Density-matrix bounds for H₃SiNH as the Si–N bond stretches, (7e, 7o)

The model geometry is Cs, with these bond lengths in Å: Si–N 1.76; N–H1 1.02; Si–H2 1.50; Si–H3, Si–H4 1.49. Angles: H2–Si–N 117°, H3–Si–N 107°, H1–N–Si 117°. Dihedrals: H3–Si–N–H1 −122°, H2–Si–N–H1 0°. From there Si–N is set to r = 1.5, 1.76, 2.1, 2.6, 3, 3.5 and 4.4 Å, the pieces moving rigidly. At each point H is the Coulomb Hamiltonian of 7 electrons in the 7 natural orbitals of a ²A″ CASSCF/cc-pVDZ solution, with 9 inner orbitals (8 a′, 1 a″) kept full. This finite model is defined by its integrals in double precision, and its lower bounds say nothing about the continuum.

Orbitals at 1.76 Å (Cs labels; main atomic weights):
1 (a′): σ(Si–N, Si–H); H3/H4 1s 39%, Si 3s 29%, N 2p 15%
2 (a′): σ(Si–N); N 2p 48%, Si 3p 29%
3 (a″): σ(Si–H3, Si–H4); H3/H4 1s 56%, Si 3p 41%
4 (a″): N 2p
5 (a′): σ*(Si–N, Si–H); Si 3s 42%, H3/H4 1s 26%
6 (a″): σ*(Si–H3, Si–H4); Si 3p 53%, H3/H4 1s 38%
7 (a′): σ*(Si–N, Si–H); Si 3p 53%, H3/H4 1s 18%, non-valence 15%

E(r) is H's lowest doublet eigenvalue, in millihartree (mEh) from −345.665 hartree. The correlation energy will mean its depth below Φ, the high-spin determinant of these orbitals with most weight in that state. How do the lower bounds hold up along this path, and what do they prove about its shape?

Energy bounds are rounded outwards (lower ones down, upper ones up). The gaps and percentages that follow come from the printed numbers.

⟨H⟩ is linear in the one- and two-electron density matrices (the moments), so its minimum under conditions that every state obeys is a lower bound, here certified in interval arithmetic. The minimizing moments are called the optimum. With annihilators a, occupations n = a†a and their total N, ⟨B†B⟩ ≥ 0 for any linear combination B of monomials aa (D), a†a† (Q) or a†a (G). For aaa (T1) or a†aa (T2), the three-electron terms cancel in ⟨B†B + BB†⟩ ≥ 0. With S_z = S = 1/2, the sum rules are ⟨X(N↑ − 4)⟩ = ⟨X(N↓ − 3)⟩ = ⟨XS₊⟩ = 0 for X = 1 or a†a.

Full CI gives the trial state Ψ (²A″), which is numerically exact, so the gaps below are the lower bounds' own slack.
r | natural occupations | weight of Φ | correlation energy | E ≤
1.5 Å | 1.99 1.98 1.98 1.00 0.02 0.02 0.01 | 0.97 | 43.7 | 10.512
1.76 Å | 1.98 1.98 1.98 1.00 0.03 0.02 0.02 | 0.97 | 46.2 | −46.522
2.1 Å | 1.98 1.98 1.95 1.00 0.05 0.02 0.02 | 0.95 | 55.5 | −26.096
2.6 Å | 1.98 1.98 1.78 1.00 0.22 0.02 0.02 | 0.86 | 84.3 | 24.932
3 Å | 1.98 1.98 1.52 1.00 0.48 0.02 0.02 | 0.69 | 123 | 44.883
3.5 Å | 1.98 1.98 1.26 1.00 0.74 0.02 0.02 | 0.52 | 173 | 51.923
4.4 Å | 1.98 1.98 1.07 1.00 0.93 0.02 0.02 | 0.40 | 232 | 54.010
At 3.5 Å and 4.4 Å, Φ is a poor reference. It may lie well above the Hartree–Fock determinant, which would make the relative gaps there look smaller.

Lower bounds, with each gap as a share of the correlation energy:
r | DQ | DQG | DQG+T1 | DQG+T1+T2
1.5 Å | −51.3 (141%) | 6.33 (9.6%) | 9.782 (1.7%) | 10.472 (0.092%)
1.76 Å | −111.6 (141%) | −50.44 (8.5%) | −47.152 (1.4%) | −46.554 (0.069%)
2.1 Å | −176.2 (270%) | −30.08 (7.2%) | −26.729 (1.1%) | −26.128 (0.058%)
2.6 Å | −295 (380%) | 21.11 (4.5%) | 24.240 (0.82%) | 24.890 (0.050%)
3 Å | −349 (320%) | 41.39 (2.8%) | 44.216 (0.54%) | 44.838 (0.037%)
3.5 Å | −391 (256%) | 48.90 (1.7%) | 51.391 (0.31%) | 51.886 (0.021%)
4.4 Å | −442 (214%) | 51.29 (1.2%) | 53.594 (0.18%) | 53.980 (0.013%)
mean seconds | 0.3 | 0.4 | 0.9 | 6.8

Next is the DQG optimum, uncertified. An eigenvalue is the least value of a condition's mean square over B with coefficients of norm 1 (– if above −10⁻⁵).
r | DQG gap | largest difference from Ψ's occupations | T1 eigenvalue | T2 eigenvalue | gap closed by T1
1.5 Å | 4.182 | 0.0030 | −0.0037 | −0.0064 | 83%
1.76 Å | 3.918 | 0.0028 | −0.0044 | −0.0067 | 84%
2.1 Å | 3.984 | 0.0031 | −0.0050 | −0.0078 | 84%
2.6 Å | 3.822 | 0.0033 | −0.0054 | −0.0086 | 82%
3 Å | 3.493 | 0.0043 | −0.0062 | −0.0090 | 81%
3.5 Å | 3.023 | 0.0061 | −0.0064 | −0.0091 | 82%
4.4 Å | 2.72 | 0.0033 | −0.0065 | −0.0089 | 85%

At 1.5 Å, where the DQG gap is largest in mEh, Ψ has the leading weights |2221000⟩ 0.971, |2111110⟩ 0.0057, |0221002⟩ 0.0027 (digits are occupations of that point's natural orbitals, in order). The DQG optimum violates T2, for example on orbitals 2 [σ(Si–H3, Si–H4)], 5 [σ*(Si–H3, Si–H4)] and 7 [σ*(Si–N)]. Take B₁ = a†₅↓a₇↑a₂↑ and B₂ = a†₇↓a₇↑a₂↑ (braces are anticommutators).
rounded mean of | Ψ | DQG
{B₁†, B₁} = n₂↑(1−n₅↓)n₇↑ + (1−n₂↑)n₅↓(1−n₇↑) = n₅↓ − n₂↑n₅↓ + n₂↑n₇↑ − n₅↓n₇↑ | 0.0084 | 0.0069
{B₂†, B₂} = n₂↑n₇↑(1−n₇↓) + (1−n₂↑)(1−n₇↑)n₇↓ | 0.0017 | 0.0001
{B₁†, B₂} = −[n₂↑n₇↑ − (1−n₂↑)(1−n₇↑)]a†₇↓a₅↓ = (1 − n₂↑ − n₇↑)a†₇↓a₅↓ | 0.0019 | 0.0026
In the last column the cross term's size exceeds the Cauchy–Schwarz limit √(0.0069×0.0001) = 0.0008. For B = B₁ − 2B₂, ⟨B†B + BB†⟩ = 0.0069 + 4×0.0001 − 4×0.0026 = −0.0031, against 0.0076 in Ψ. Alone, this 2×2 block gains next to nothing.

That optimum also violates T1, for example on orbitals 2, 3 [σ(Si–H3, Si–H4)] and 5 [σ*(Si–H3, Si–H4)]. For B = a₅↑a₃↓a₂↓, {B†, B} = n₂↓n₃↓n₅↑ + (1−n₂↓)(1−n₃↓)(1−n₅↑) = 1 − n₂↓ − n₃↓ − n₅↑ + n₂↓n₃↓ + n₂↓n₅↑ + n₃↓n₅↑ has the mean 0.0012 in Ψ, but −0.0005 in that optimum. Alone, this inequality gains next to nothing.

At 1.76 Å, Ψ has the leading weights |2221000⟩ 0.969, |1211110⟩ 0.0043, |1121101⟩ 0.0034. The DQG optimum violates T1, for example on orbitals 1 [σ(Si–N, Si–H)], 2 [σ(Si–N)], 3 [σ(Si–H3, Si–H4)], 5 [σ*(Si–N, Si–H)], 6 [σ*(Si–H3, Si–H4)] and 7 [σ*(Si–N, Si–H)]. Take B₁ = a₆↑a₂↓a₁↓, B₂ = a₅↑a₃↓a₁↓ and B₃ = a₇↑a₃↓a₁↓.
rounded mean of | Ψ | DQG
{B₁†, B₁} = n₁↓n₂↓n₆↑ + (1−n₁↓)(1−n₂↓)(1−n₆↑) = 1 − n₁↓ − n₂↓ − n₆↑ + n₁↓n₂↓ + n₁↓n₆↑ + n₂↓n₆↑ | 0.0056 | 0.0069
{B₂†, B₂} = n₁↓n₃↓n₅↑ + (1−n₁↓)(1−n₃↓)(1−n₅↑) | 0.0054 | 0.0047
{B₃†, B₃} = n₁↓n₃↓n₇↑ + (1−n₁↓)(1−n₃↓)(1−n₇↑) | 0.0050 | 0.0017
{B₁†, B₂} = [n₁↓ + (1−n₁↓)]a†₂↓a†₆↑a₅↑a₃↓ = a†₂↓a†₆↑a₅↑a₃↓ | −0.0015 | −0.0009
{B₁†, B₃} = [n₁↓ + (1−n₁↓)]a†₂↓a†₆↑a₇↑a₃↓ = a†₂↓a†₆↑a₇↑a₃↓ | 0.0026 | 0.0038
{B₂†, B₃} = [n₁↓n₃↓ − (1−n₁↓)(1−n₃↓)]a†₅↑a₇↑ = −(1 − n₁↓ − n₃↓)a†₅↑a₇↑ | 0.0033 | 0.0027
For B = B₁ + B₂ − 2B₃, the last column gives ⟨B†B + BB†⟩ = 0.0069 + 0.0047 + 4×0.0017 − 2×0.0009 − 4×0.0038 − 4×0.0027 = −0.0094, against 0.0044 in Ψ. Alone, this 3×3 block gives E ≥ −50.42, closing 0.5% of the gap.

That optimum also violates T2, for example on orbitals 5 [σ*(Si–N, Si–H)], 6 [σ*(Si–H3, Si–H4)] and 7 [σ*(Si–N, Si–H)]. Take B₁ = a†₅↑a₇↓a₆↓ and B₂ = a†₇↑a₆↓a₅↓.
rounded mean of | Ψ | DQG
{B₁†, B₁} = (1−n₅↑)n₆↓n₇↓ + n₅↑(1−n₆↓)(1−n₇↓) = n₅↑ − n₅↑n₆↓ − n₅↑n₇↓ + n₆↓n₇↓ | 0.0067 | 0.0074
{B₂†, B₂} = n₅↓n₆↓(1−n₇↑) + (1−n₅↓)(1−n₆↓)n₇↑ | 0.0040 | 0.0018
{B₁†, B₂} = [n₆↓ + (1−n₆↓)]a†₇↑a†₇↓a₅↓a₅↑ = a†₇↑a†₇↓a₅↓a₅↑ | 0.0038 | 0.0042
In the last column the cross term's size exceeds the Cauchy–Schwarz limit √(0.0074×0.0018) = 0.0036. For B = B₁ − 2B₂, ⟨B†B + BB†⟩ = 0.0074 + 4×0.0018 − 4×0.0042 = −0.0022, against 0.0075 in Ψ. Alone, this 2×2 block gains next to nothing.

At 4.4 Å, Ψ has the leading weights |2221000⟩ 0.404, |2201200⟩ 0.335, |2211100⟩ 0.241. The DQG optimum violates T1, for example on orbitals 1, 2 [σ(Si–H3, Si–H4)] and 6 [σ*(Si–H3, Si–H4)]. For B = a₆↑a₂↑a₁↑, {B†, B} = n₁↑n₂↑n₆↑ + (1−n₁↑)(1−n₂↑)(1−n₆↑) = 1 − n₁↑ − n₂↑ − n₆↑ + n₁↑n₂↑ + n₁↑n₆↑ + n₂↑n₆↑ has the mean 0.0002 in Ψ, but −0.0018 in that optimum. Alone, this inequality, the better of two tried, gives E ≥ 51.34, closing 1.8% of the gap.

One point's lower bound and another's upper bound enclose E(4.4 Å) − E(1.76 Å), which the trial energies put at 100.532.
conditions | at least | at most | width over that
DQG | 51.29 − (−46.522) = 97.812 | 54.010 − (−50.44) = 104.45 | 6.6%
DQG+T1 | 53.594 − (−46.522) = 100.116 | 54.010 − (−47.152) = 101.162 | 1.0%
DQG+T1+T2 | 53.980 − (−46.522) = 100.502 | 54.010 − (−46.554) = 100.564 | 0.062%
DQG proves that 1.76 Å is the lowest of these points in this orbital space, whereas DQ cannot rule out 1.5 Å, 2.1 Å, 2.6 Å, 3 Å, 3.5 Å or 4.4 Å.